Frustration among ten commuting Pauli strings on four qubits

Each site has a spin ½ with Pauli matrices X, Y, Z, and a string is a product of these. Using the relations among its commuting terms, find the lowest eigenvalue E₀ of
  (a) H = 4Y₁Y₂ − 5Y₁Y₃ − 2Y₁Y₄ + 5Y₂Y₃ − 5Y₂Y₄ − 4Y₃Y₄ − 5Z₁X₂X₃Z₄ − 3X₁Z₂X₃Z₄ + 4X₁X₂Z₃Z₄ − 5Z₁Z₂X₃X₄
  (b) H = −2X₁Y₂ − 3X₁Y₃ + X₁Y₄ − 2Y₂Y₃ − 3Y₂Y₄ + 2Y₃Y₄ − 3Y₁X₂Z₃Z₄ − 3Z₁Z₂X₃X₄ − 2Z₁X₂X₃Z₄ + 3Y₁X₂X₃X₄
  (c) H = −5Y₁Y₂ − 3Y₁Y₃ − 2Y₁Y₄ − 3Y₂Y₃ + 2Y₂Y₄ + 5Y₃Y₄ + 3Y₁Y₂Y₃Y₄ − 5Z₁Z₂Z₃X₄ − 5Z₁X₂X₃X₄ + 3Z₁X₂Z₃Z₄
  (d) H = Y₁Y₂ − 2Y₁X₃ − Y₁Y₄ − 3Y₂X₃ − Y₂Y₄ − X₃Y₄ + 2Z₁Z₂Z₃X₄ + Y₁Y₂X₃Y₄ − 2X₁Z₂Z₃Z₄ − 3X₁X₂Z₃X₄

(a) Give each string the sign that H favours: g₁ = −Y₁Y₂, g₂ = Y₁Y₃, g₃ = Y₁Y₄, g₄ = −Y₂Y₃, g₅ = Y₂Y₄, g₆ = Y₃Y₄, g₇ = Z₁X₂X₃Z₄, g₈ = X₁Z₂X₃Z₄, g₉ = −X₁X₂Z₃Z₄, g₁₀ = Z₁Z₂X₃X₄. With the projectors uₖ = (1 − gₖ)/2,
  H = −42 + 8u₁ + 10u₂ + 4u₃ + 10u₄ + 10u₅ + 8u₆ + 10u₇ + 6u₈ + 8u₉ + 10u₁₀.

Where a product is −1, at least one factor is −1. Among the frustrated products are
  g₁g₃g₅ = (−Y₂Y₄)(Y₂Y₄) = −1, so u₁ + u₃ + u₅ ≥ 1
  g₁g₇g₈ = (−X₁Z₂X₃Z₄)(X₁Z₂X₃Z₄) = −1, so u₁ + u₇ + u₈ ≥ 1
  g₂g₇g₉ = (X₁X₂Z₃Z₄)(−X₁X₂Z₃Z₄) = −1, so u₂ + u₇ + u₉ ≥ 1
  g₄g₅g₆ = (−Y₃Y₄)(Y₃Y₄) = −1, so u₄ + u₅ + u₆ ≥ 1
With weights 2, 2, 8 and 8 they add up to 4u₁ + 8u₂ + 2u₃ + 8u₄ + 10u₅ + 8u₆ + 10u₇ + 2u₈ + 8u₉ ≥ 20. No coefficient exceeds H's, so E₀ ≥ −42 + 20 = −22.

The strings g₁, g₂, g₃ and g₇ are independent, so some state has g₁ = g₂ = g₃ = 1, g₇ = −1. In it
  g₄ = g₁g₂ = 1
  g₅ = −g₁g₃ = −1
  g₆ = g₂g₃ = 1
  g₈ = −g₁g₇ = 1
  g₉ = −g₂g₇ = 1
  g₁₀ = −g₁g₃g₇ = 1
It pays for g₅ and g₇, and has energy −42 + 10 + 10 = −22. The bounds meet, so E₀ = −22.

(b) Let g₁ = X₁Y₂, g₂ = X₁Y₃, g₃ = −X₁Y₄, g₄ = Y₂Y₃, g₅ = Y₂Y₄, g₆ = −Y₃Y₄, g₇ = Y₁X₂Z₃Z₄, g₈ = Z₁Z₂X₃X₄, g₉ = Z₁X₂X₃Z₄, g₁₀ = −Y₁X₂X₃X₄. Then
  H = −24 + 4u₁ + 6u₂ + 2u₃ + 4u₄ + 6u₅ + 4u₆ + 6u₇ + 6u₈ + 4u₉ + 6u₁₀.

Among the frustrated products are
  g₁g₈g₁₀ = (Y₁X₂X₃X₄)(−Y₁X₂X₃X₄) = −1, so u₁ + u₈ + u₁₀ ≥ 1
  g₂g₇g₉ = (−Z₁X₂X₃Z₄)(Z₁X₂X₃Z₄) = −1, so u₂ + u₇ + u₉ ≥ 1
  g₄g₅g₆ = (Y₃Y₄)(−Y₃Y₄) = −1, so u₄ + u₅ + u₆ ≥ 1
  g₆g₇g₁₀ = (Y₁X₂X₃X₄)(−Y₁X₂X₃X₄) = −1, so u₆ + u₇ + u₁₀ ≥ 1
  g₂g₄g₈g₁₀ = (X₁Y₂)(Z₁Z₂X₃X₄)(−Y₁X₂X₃X₄) = (Y₁X₂X₃X₄)(−Y₁X₂X₃X₄) = −1, so u₂ + u₄ + u₈ + u₁₀ ≥ 1
  g₂g₅g₇g₈ = (X₁Y₂Y₃Y₄)(Y₁X₂Z₃Z₄)(Z₁Z₂X₃X₄) = (−Z₁Z₂X₃X₄)(Z₁Z₂X₃X₄) = −1, so u₂ + u₅ + u₇ + u₈ ≥ 1
With weights 4, 4, 3, 1, 1 and 1 they add up to 4u₁ + 6u₂ + 4u₄ + 4u₅ + 4u₆ + 6u₇ + 6u₈ + 4u₉ + 6u₁₀ ≥ 14, so E₀ ≥ −24 + 14 = −10.

The strings g₁, g₂, g₃ and g₇ are independent, so some state has g₁ = g₇ = −1, g₂ = g₃ = 1. In it
  g₄ = g₁g₂ = −1
  g₅ = −g₁g₃ = 1
  g₆ = g₂g₃ = 1
  g₈ = g₁g₂g₃g₇ = 1
  g₉ = −g₂g₇ = 1
  g₁₀ = −g₂g₃g₇ = 1
It pays for g₁, g₄ and g₇, and has energy −24 + 4 + 4 + 6 = −10. The bounds meet, so E₀ = −10.

(c) Let g₁ = Y₁Y₂, g₂ = Y₁Y₃, g₃ = Y₁Y₄, g₄ = Y₂Y₃, g₅ = −Y₂Y₄, g₆ = −Y₃Y₄, g₇ = −Y₁Y₂Y₃Y₄, g₈ = Z₁Z₂Z₃X₄, g₉ = Z₁X₂X₃X₄, g₁₀ = −Z₁X₂Z₃Z₄. Then
  H = −36 + 10u₁ + 6u₂ + 4u₃ + 6u₄ + 4u₅ + 10u₆ + 6u₇ + 10u₈ + 10u₉ + 6u₁₀.

Among the frustrated products are
  g₁g₃g₅ = (Y₂Y₄)(−Y₂Y₄) = −1, so u₁ + u₃ + u₅ ≥ 1
  g₄g₈g₉ = (−Z₁X₂X₃X₄)(Z₁X₂X₃X₄) = −1, so u₄ + u₈ + u₉ ≥ 1
  g₆g₉g₁₀ = (Z₁X₂Z₃Z₄)(−Z₁X₂Z₃Z₄) = −1, so u₆ + u₉ + u₁₀ ≥ 1
With weights 4, 6 and 4 they add up to 4u₁ + 4u₃ + 6u₄ + 4u₅ + 4u₆ + 6u₈ + 10u₉ + 4u₁₀ ≥ 14, so E₀ ≥ −36 + 14 = −22.

The strings g₁, g₂, g₃ and g₈ are independent, so some state has g₁ = g₂ = g₈ = 1, g₃ = −1. In it
  g₄ = g₁g₂ = 1
  g₅ = −g₁g₃ = 1
  g₆ = −g₂g₃ = 1
  g₇ = −g₁g₂g₃ = 1
  g₉ = −g₁g₂g₈ = −1
  g₁₀ = −g₁g₃g₈ = 1
It pays for g₃ and g₉, and has energy −36 + 4 + 10 = −22. The bounds meet, so E₀ = −22.

(d) Let g₁ = −Y₁Y₂, g₂ = Y₁X₃, g₃ = Y₁Y₄, g₄ = Y₂X₃, g₅ = Y₂Y₄, g₆ = X₃Y₄, g₇ = −Z₁Z₂Z₃X₄, g₈ = −Y₁Y₂X₃Y₄, g₉ = X₁Z₂Z₃Z₄, g₁₀ = X₁X₂Z₃X₄. Then
  H = −17 + 2u₁ + 4u₂ + 2u₃ + 6u₄ + 2u₅ + 2u₆ + 4u₇ + 2u₈ + 4u₉ + 6u₁₀.

Among the frustrated products are
  g₁g₂g₄ = (−Y₂X₃)(Y₂X₃) = −1, so u₁ + u₂ + u₄ ≥ 1
  g₃g₇g₉ = (−X₁Z₂Z₃Z₄)(X₁Z₂Z₃Z₄) = −1, so u₃ + u₇ + u₉ ≥ 1
  g₅g₉g₁₀ = (−X₁X₂Z₃X₄)(X₁X₂Z₃X₄) = −1, so u₅ + u₉ + u₁₀ ≥ 1
  g₂g₄g₆g₈ = (Y₁Y₂)(X₃Y₄)(−Y₁Y₂X₃Y₄) = (Y₁Y₂X₃Y₄)(−Y₁Y₂X₃Y₄) = −1, so u₂ + u₄ + u₆ + u₈ ≥ 1
With weights 2, 2, 2 and 2 they add up to 2u₁ + 4u₂ + 2u₃ + 4u₄ + 2u₅ + 2u₆ + 2u₇ + 2u₈ + 4u₉ + 2u₁₀ ≥ 8, so E₀ ≥ −17 + 8 = −9.

The strings g₁, g₂, g₃ and g₇ are independent, so some state has g₁ = −1, g₂ = g₃ = g₇ = 1. In it
  g₄ = −g₁g₂ = 1
  g₅ = −g₁g₃ = 1
  g₆ = g₂g₃ = 1
  g₈ = g₁g₂g₃ = −1
  g₉ = −g₃g₇ = −1
  g₁₀ = −g₁g₇ = 1
It pays for g₁, g₈ and g₉, and has energy −17 + 2 + 2 + 4 = −9. The bounds meet, so E₀ = −9.